One electron on the bare nuclei of C₆H₆ (SMILES C#CC(=C)C=C)

The 12 nuclei of C₆H₆ are fixed by this idealized Z-matrix, in bohr and degrees:
C1
C2 C1 2.25
C3 C2 2.7 C1 180
C4 C3 2.55 C2 119
C5 C3 2.75 C2 121 C4 180
C6 C5 2.55 C3 126 C2 0
H7 C1 2 C2 180
H8 C4 2.05 C3 122 C2 180
H9 C4 2.05 C3 121 C2 0
H10 C5 2.05 C3 116 C2 180
H11 C6 2.05 C5 120 C3 180
H12 C6 2.05 C5 123 C3 0
One nonrelativistic electron in ℝ³ has H = −½Δ − Σ Zᵢ/rᵢ in atomic units. We enclose the deepest levels of this ion, C₆H₆⁴¹⁺.

Bounds are rounded outwards (lower ones down, upper ones up). Percentages come from the printed numbers.

Near a nucleus Z, the other 11 attract by Φ + U₁ + U₂ + …, where the multipole Uₗ has the angular mean square (Mₗrˡ)²/(2l+1), so M₁ is the field. Its 1s level should be near e = −Z²/2 − Φ. Distances are shown rounded, but all sums use them unrounded.
C1: Φ = 6/2.25 + 6/4.95 + 6/6.58 + 6/6.79 + 6/7.14 + 1/2 + 1/8.56 + 1/6.53 + 1/8.69 + 1/9.16 + 1/6.07 ≈ 7.674, so e ≈ −25.674. The fields, 1.2 from C2, 0.25 from H7, 0.24 from C3, 0.14 from C4 and 7 more, combine to M₁ = 1.59; M₂ = 0.745 and M₃ = 0.185.
C2: Φ = 6/2.25 + 6/2.7 + 6/4.52 + 6/4.74 + 6/5.65 + 1/4.25 + 1/6.42 + 1/4.95 + 1/6.53 + 1/7.69 + 1/5.18 ≈ 9.612, so e ≈ −27.612. The fields, 1.2 from C1, 0.82 from C3, 0.29 from C4, 0.27 from C5 and 7 more, combine to M₁ = 0.305; M₂ = 0.925 and M₃ = 0.120.
C3: Φ = 6/4.95 + 6/2.7 + 6/2.55 + 6/2.75 + 6/4.72 + 1/6.95 + 1/4.03 + 1/4.01 + 1/4.09 + 1/6.55 + 1/5.31 ≈ 10.466, so e ≈ −28.466. The fields, 0.92 from C4, 0.82 from C2, 0.79 from C5, 0.27 from C6 and 7 more, combine to M₁ = 0.171; M₂ = 0.563 and M₃ = 0.296.
C4: Φ = 6/6.58 + 6/4.52 + 6/2.55 + 6/4.59 + 6/6.98 + 1/8.48 + 2×1/2.05 + 1/4.94 + 1/8.58 + 1/7.82 ≈ 8.298, so e ≈ −26.298. The fields, 0.92 from C3, 0.29 from C2, 0.28 from C5, 0.24 from H8 and 7 more, combine to M₁ = 1.45; M₂ = 0.481 and M₃ = 0.210.
C5: Φ = 6/6.79 + 6/4.74 + 6/2.75 + 6/4.59 + 6/2.55 + 1/8.69 + 1/5.05 + 1/6.48 + 1/2.05 + 1/3.99 + 1/4.05 ≈ 9.443, so e ≈ −27.443. The fields, 0.92 from C6, 0.79 from C3, 0.28 from C4, 0.27 from C2 and 7 more, combine to M₁ = 0.980; M₂ = 0.546 and M₃ = 0.242.
C6: Φ = 6/7.14 + 6/5.65 + 6/4.72 + 6/6.98 + 6/2.55 + 1/8.74 + 1/7.60 + 1/8.71 + 1/3.95 + 2×1/2.05 ≈ 7.975, so e ≈ −25.975. The fields, 0.92 from C5, 0.27 from C3, 0.24 from H11, 0.24 from H12 and 7 more, combine to M₁ = 1.32; M₂ = 0.452 and M₃ = 0.209.

Cutting space into disjoint balls and their exterior, with Neumann conditions, lowers every level. For a nucleus alone in a ball of radius d, the slopes of hydrogen's regular s and p solutions at Zd give floors, in units of Z²: C (d = 0.9) has its first two levels above −0.504×36 and −0.183×36; H (d = 0.6) has no level under −2.557. In C3's ball the others attract by at most Σ Z/(distance − 0.9) ≈ 6/4.05 + 6/1.8 + 6/1.65 + 6/1.85 + 6/3.82 + 1/6.05 + 1/3.13 + 1/3.11 + 1/3.19 + 1/5.65 + 1/4.41, which rounds up to 14.8. The exterior's potential is harmonic, so it is lowest on some ball's surface. For each ball, here are that attraction, the floors under its first two levels, and the floor under the potential on its surface.
ball | others | first | second | surface
C1 | 10.7 | −28.9 | −17.3 | −17.4
C2 | 13.6 | −31.8 | −20.2 | −20.3
C3 | 14.8 | −33.0 | −21.4 | −21.5
C4 | 11.4 | −29.6 | −18.0 | −18.1
C5 | 13.2 | −31.4 | −19.8 | −19.9
C6 | 10.9 | −29.1 | −17.5 | −17.6
H10 (the worst H) | 11.8 | −14.4 | – | −13.5
So at most 6 levels lie under ρ = −21.5, set by C3's surface, and the ground energy is at least −33, against −882 for the united atom.

With that count, Temple's lower bound lies about σ²/(−21.5 − e) under the energy of a trial function with variance σ². A plain 1s has σ² ≈ M₁²/Z² + 9M₂²/2Z⁴ + 45M₃²/Z⁶. The factor 1 + Σ Uₗ(1/(lZ²) + r/((l+1)Z)), over l ≤ L, cancels those multipoles and gains about 9M₁²/4Z⁴ + 15M₂²/2Z⁶ + 525M₃²/8Z⁸.
C1: σ² ≈ 1.59²/36 + 0.745²/288 + 0.185²/1037 ≈ 0.072, and with every remainder bounded it is at most 0.073, costing 0.073/4.17 = 0.018. Polarizing gains 0.0044 + 8.9×10⁻⁵ + 1.3×10⁻⁶, and leaves σ² ≤ 0.0030, 0.00033, 0.00026 for L = 1, 2, 3.
C2: σ² ≈ 0.305²/36 + 0.925²/288 + 0.120²/1037 ≈ 0.0056, and with every remainder bounded it is at most 0.0058, costing 0.0058/6.11 = 0.00095. Polarizing gains 0.00016 + 0.00014 + 5.6×10⁻⁷, and leaves σ² ≤ 0.0032, 4.1×10⁻⁵, 3.0×10⁻⁵ for L = 1, 2, 3.
C3: σ² ≈ 0.171²/36 + 0.563²/288 + 0.296²/1037 ≈ 0.0020, and with every remainder bounded it is at most 0.0021, costing 0.0021/6.97 = 0.00030. Polarizing gains 5.1×10⁻⁵ + 5.1×10⁻⁵ + 3.4×10⁻⁶, and leaves σ² ≤ 0.0013, 0.00011, 5.7×10⁻⁶ for L = 1, 2, 3.
C4: σ² ≈ 1.45²/36 + 0.481²/288 + 0.210²/1037 ≈ 0.059, and with every remainder bounded it is at most 0.060, costing 0.060/4.80 = 0.013. Polarizing gains 0.0037 + 3.7×10⁻⁵ + 1.7×10⁻⁶, and leaves σ² ≤ 0.0014, 0.00021, 0.00015 for L = 1, 2, 3.
C5: σ² ≈ 0.980²/36 + 0.546²/288 + 0.242²/1037 ≈ 0.028, and with every remainder bounded it is at most 0.029, costing 0.029/5.94 = 0.0049. Polarizing gains 0.0017 + 4.8×10⁻⁵ + 2.3×10⁻⁶, and leaves σ² ≤ 0.0012, 0.00012, 3.6×10⁻⁵ for L = 1, 2, 3.
C6: σ² ≈ 1.32²/36 + 0.452²/288 + 0.209²/1037 ≈ 0.049, and with every remainder bounded it is at most 0.050, costing 0.050/4.48 = 0.011. Polarizing gains 0.0030 + 3.3×10⁻⁵ + 1.7×10⁻⁶, and leaves σ² ≤ 0.0012, 0.00017, 0.00011 for L = 1, 2, 3.

Lehmann's method treats the 6 functions together: if (H−λ)(H−ρ) is negative on the span of m of them, m levels lie between λ and ρ. Terms between sites are bounded by Cauchy–Schwarz. This and Ritz's upper bounds take 0.8 s of interval arithmetic. The table has each level's enclosure without polarization, its widths before rounding as L grows, and the best enclosure.
level | near | L=0 | widths at L=1, 2, 3 | best | width/Φ
1 | C3 | [−28.46668, −28.46637] | 0.0002, 2×10⁻⁵, 1×10⁻⁶ | [−28.466486, −28.466484] | 2×10⁻⁵%
2 | C2 | [−27.61288, −27.61193] | 0.0005, 9×10⁻⁶, 7×10⁻⁶ | [−27.612248, −27.612239] | 9×10⁻⁵%
3 | C5 | [−27.4478, −27.4430] | 0.0002, 2×10⁻⁵, 7×10⁻⁶ | [−27.444751, −27.444744] | 7×10⁻⁵%
4 | C4 | [−26.311, −26.298] | 0.0003, 4×10⁻⁵, 3×10⁻⁵ | [−26.30182, −26.30178] | 0.0005%
5 | C6 | [−25.987, −25.975] | 0.0003, 4×10⁻⁵, 2×10⁻⁵ | [−25.97834, −25.97831] | 0.0004%
6 | C1 | [−25.692, −25.674] | 0.0007, 8×10⁻⁵, 6×10⁻⁵ | [−25.67905, −25.67898] | 0.0009%

The C levels spread over at least 2.78, from C3 up to C1. To more digits C1's e is in [−25.6744409, −25.6744408], so level 6 lies between 0.00453 and 0.00461 below it. The balls' −33 was 16% too low.